Choosing moments to bound the energy of a C₁₄H₁₄ non-Kekulé diradical with one hexagon in the Hubbard model

The molecule is C₁₄H₁₄, with the SMILES [CH2]C(=C)C=C1C([CH2])=CC=CC1=CC=C. Its 14 carbons, numbered in that order, have one π orbital each, and the 14 bonds are 1–2–3, 4–5–6–7, 8–9–…–14, 2–4, 5–11 and 6–8. The Hamiltonian is H = −t Σ hᵢⱼ + U Σ nᵢ↑nᵢ↓, where hᵢⱼ = Σσ (c†ᵢσ cⱼσ + h.c.) hops along a bond. Here t = 1 and U = 6, so energies are in units of t.

E₀ is the lowest energy of this finite lattice model with 14 π electrons. Which of 11 families of constraints raise a lower bound on it most cheaply?

Bounds are rounded outwards (lower ones down, upper ones up), and in the table of candidates, shares between 1.5% and 2% are rounded down. Unless stated otherwise, gaps and percentages come from the printed numbers.

The Hückel levels are ±2.331, ±1.773, ±1.625, ±1.227, ±1.070, ±0.358 and 0 (twice), so 14 free electrons leave an open shell, with two in the two orbitals at 0, at a total of −16.77. With the interaction, the best determinant found, which breaks spin symmetry with |n↑ − n↓| up to 0.95, gives E₀ ≤ −4.5045, and a matrix-product state of bond dimension 200 gives E₀ ≤ −5.7000. Their difference, 1.1955, serves as the correlation energy.

A ground state makes the matrix ⟨A†B⟩ positive semidefinite for A, B in any list of operators, and has ⟨A†(Σnᵢ − 14)⟩ = 0, so the least ⟨H⟩ under these conditions is a lower bound. The first list has 1, cᵢσ, nᵢ, nᵢ↑nᵢ↓, cᵢ↑cᵢ↓, the spins Sᵢ and their adjoints. Averaging over spin rotations, particle–hole conjugation and the symmetry (1↔3) leaves 371 unknown moments, and the bound is −16.7707, which up to rounding is no better than dropping the interaction. No state has the optimal moments found. They make atom 2 empty, single and double with probabilities p₀ = 0.000, p₁ = 1.000 and p₂ = 0.000, for which Cauchy–Schwarz limits √(⟨h₁₂⟩² + ⟨h₂₃⟩² + ⟨h₂₄⟩²) to √(8p₁)(√p₀ + √p₂) = 0.00, yet they have √(1.273² + 1.273² + 0.855²) = 1.99.

At atom 2 the equations of motion are
  [c₂↑, H] = −c₁↑ − c₃↑ − c₄↑ + 6n₂↓c₂↑,
  [n₂↓c₂↑, H] = 6n₂↓c₂↑ − (n₂↓c₁↑ − S⁻₂c₁↓ + c†₁↓c₂↑c₂↓) − (n₂↓c₃↑ − S⁻₂c₃↓ + c†₃↓c₂↑c₂↓) − (n₂↓c₄↑ − S⁻₂c₄↓ + c†₄↓c₂↑c₂↓).
They suggest some of these 11 candidates, each taken together with adjoints, spin-rotated images and i ↔ j:
- Hubbard operators: nᵢ↓cᵢ↑ on the 14 atoms
- hops: Σσ c†ᵢσ cⱼσ on the 14 bonds
- triplet pairs: cᵢ↑cⱼ↑ on the 14 bonds
- spin-dressed electrons: Sᶻᵢcⱼ↑ + S⁻ᵢcⱼ↓ on the 14 bonds
- charge-dressed electrons: nᵢcⱼ↑ on the 14 bonds
- exchange operators: Sᵢ·Sⱼ on the 14 bonds
- spin twists: Sᵢ×Sⱼ on the 14 bonds
- distant spin dressings: Sᶻᵢcₖ↑ + S⁻ᵢcₖ↓ on the 18 pairs i, k two bonds apart
- distant pairs: cᵢσ cₖσ′ on the 18 pairs i, k two bonds apart
- two-site density matrices: ρ ⪰ 0 on the 14 bonds
- three-site density matrices: ρ ⪰ 0 on the 18 connected triples

Each round tries every candidate left. The table gives the share of the remaining gap that it closes, and in brackets the moments that it adds. Of those that close at least 2% and a third of the round's largest share, the best per added moment is kept. A row ends when its family is kept. We stop after six rounds. Figures for sets whose bounds aren't printed use unrounded values.

candidate | round 1 | round 2 | round 3 | round 4 | round 5 | round 6
Hubbard operators | 86% (115) | 76% (102)
hops | 57% (302) | 42% (302) | 0% (302) | 0% (302) | 0.1% (302) | 3% (235)
triplet pairs | 0% (79) | 0% (79) | 0% (79) | 0% (79) | 0% (79) | 0% (62)
spin-dressed electrons | 0% (298) | 42% (285) | 55% (429)
charge-dressed electrons | 71% (298) | 52% (285) | 20% (429) | 3% (677) | 6% (677) | 12% (594)
exchange operators | 0% (223) | 0% (223) | 0% (223) | 0% (223) | 0.4% (206) | 0% (173)
spin twists | 0% (79) | 29% (79) | 5% (79) | 31% (79)
distant spin dressings | 0% (422) | 22% (422) | 25% (602) | 54% (968) | 35% (968) | 22% (935)
distant pairs | 0% (481) | 11% (481) | 1.8% (448) | 34% (448) | 4% (448) | 0% (431)
two-site density matrices | 42% (13)
three-site density matrices | 82% (612) | 69% (599) | 33% (566) | 45% (483) | 20% (466)

round | added | moments | largest block | seconds for the kept set | E₀ ≥ | gap/correlation energy
1 | two-site density matrices | 384 | 14 | 0.2 | −12.1703 | 541%
2 | Hubbard operators | 486 | 26 | 0.1 | −7.2584 | 130%
3 | spin-dressed electrons | 915 | 52 | 0.4 | −6.4034 | 59%
4 | spin twists | 994 | 52 | 0.4 | −6.1840 | 40%
5 | three-site density matrices | 1460 | 52 | 2.2 | −6.0895 | 33%
6 | distant spin dressings | 2395 | 85 | 4.6 | −6.0052 | 26%

The spin-dressed electrons work together with the two-site density matrices: they raise the bound by under 0.001 in round 1, but by 2.733 in round 2. Once the Hubbard operators are in, the gain from three-site density matrices falls from 4.480 to 0.511. Leaving one family out of the final set multiplies its gap by 1.00 (two-site density matrices), 3.4 (Hubbard operators), 2.6 (spin-dressed electrons), 1.04 (spin twists), 1.04 (three-site density matrices) and 1.28 (distant spin dressings).

Here are some uncertified moments of the optima found, beside the symmetry-averaged trial state's. Spin correlations are left out where the energy needn't fix them yet.

moment | round 1 | round 2 | round 6 | trial state
⟨n₁↑n₁↓⟩ | 0.045 | 0.030 | 0.031 | 0.031
⟨n₂↑n₂↓⟩ | 0.045 | 0.084 | 0.077 | 0.076
⟨n₄↑n₄↓⟩ | 0.045 | 0.052 | 0.058 | 0.056
⟨n₅↑n₅↓⟩ | 0.044 | 0.073 | 0.077 | 0.076
⟨n₆↑n₆↓⟩ | 0.044 | 0.079 | 0.078 | 0.076
⟨n₇↑n₇↓⟩ | 0.044 | 0.031 | 0.035 | 0.035
⟨n₈↑n₈↓⟩ | 0.050 | 0.057 | 0.060 | 0.057
⟨h₁₂⟩ | 1.142 | 0.887 | 0.760 | 0.776
⟨h₂₄⟩ | 1.142 | 0.792 | 0.668 | 0.595
⟨h₄₅⟩ | 1.134 | 0.847 | 0.879 | 0.859
⟨h₅₆⟩ | 1.131 | 0.747 | 0.641 | 0.583
⟨h₅,₁₁⟩ | 0.991 | 0.760 | 0.656 | 0.604
⟨h₆₇⟩ | 1.128 | 0.910 | 0.829 | 0.866
⟨h₆₈⟩ | 1.125 | 0.816 | 0.731 | 0.658
⟨S₁·S₂⟩ | – | – | −0.366 | −0.385
⟨S₂·S₄⟩ | – | – | −0.255 | −0.227
⟨S₄·S₅⟩ | – | – | −0.423 | −0.431
⟨S₅·S₆⟩ | – | – | −0.210 | −0.202
⟨S₅·S₁₁⟩ | – | – | −0.220 | −0.217
⟨S₆·S₇⟩ | – | – | −0.416 | −0.455

With the multipliers checked in interval arithmetic, the families kept give −6.0052 ≤ E₀ ≤ −5.7000. For other values of U, here is the bracket with the first list and Hubbard operators, and the share of it that one more family closes.

U | 1 | 2 | 4 | 8 | 16
E₀ ≤ | −13.383 | −11.250 | −7.760 | −4.444 | −2.316
E₀ ≥ | −14.136 | −12.097 | −9.182 | −5.937 | −3.327
hops | 0% | 0% | 0% | 0% | 0%
triplet pairs | 0% | 0% | 0% | 0% | 0%
spin-dressed electrons | 30% | 56% | 55% | 55% | 58%
charge-dressed electrons | 7% | 16% | 19% | 20% | 16%
exchange operators | 0% | 0% | 0% | 0% | 0%
spin twists | 0% | 0% | 0% | 0% | 0%
distant spin dressings | 27% | 43% | 31% | 20% | 10%
distant pairs | 0% | 0% | 0% | 0% | 0%
two-site density matrices | 0% | 0% | 0% | 0% | 0%
three-site density matrices | 12% | 23% | 28% | 36% | 43%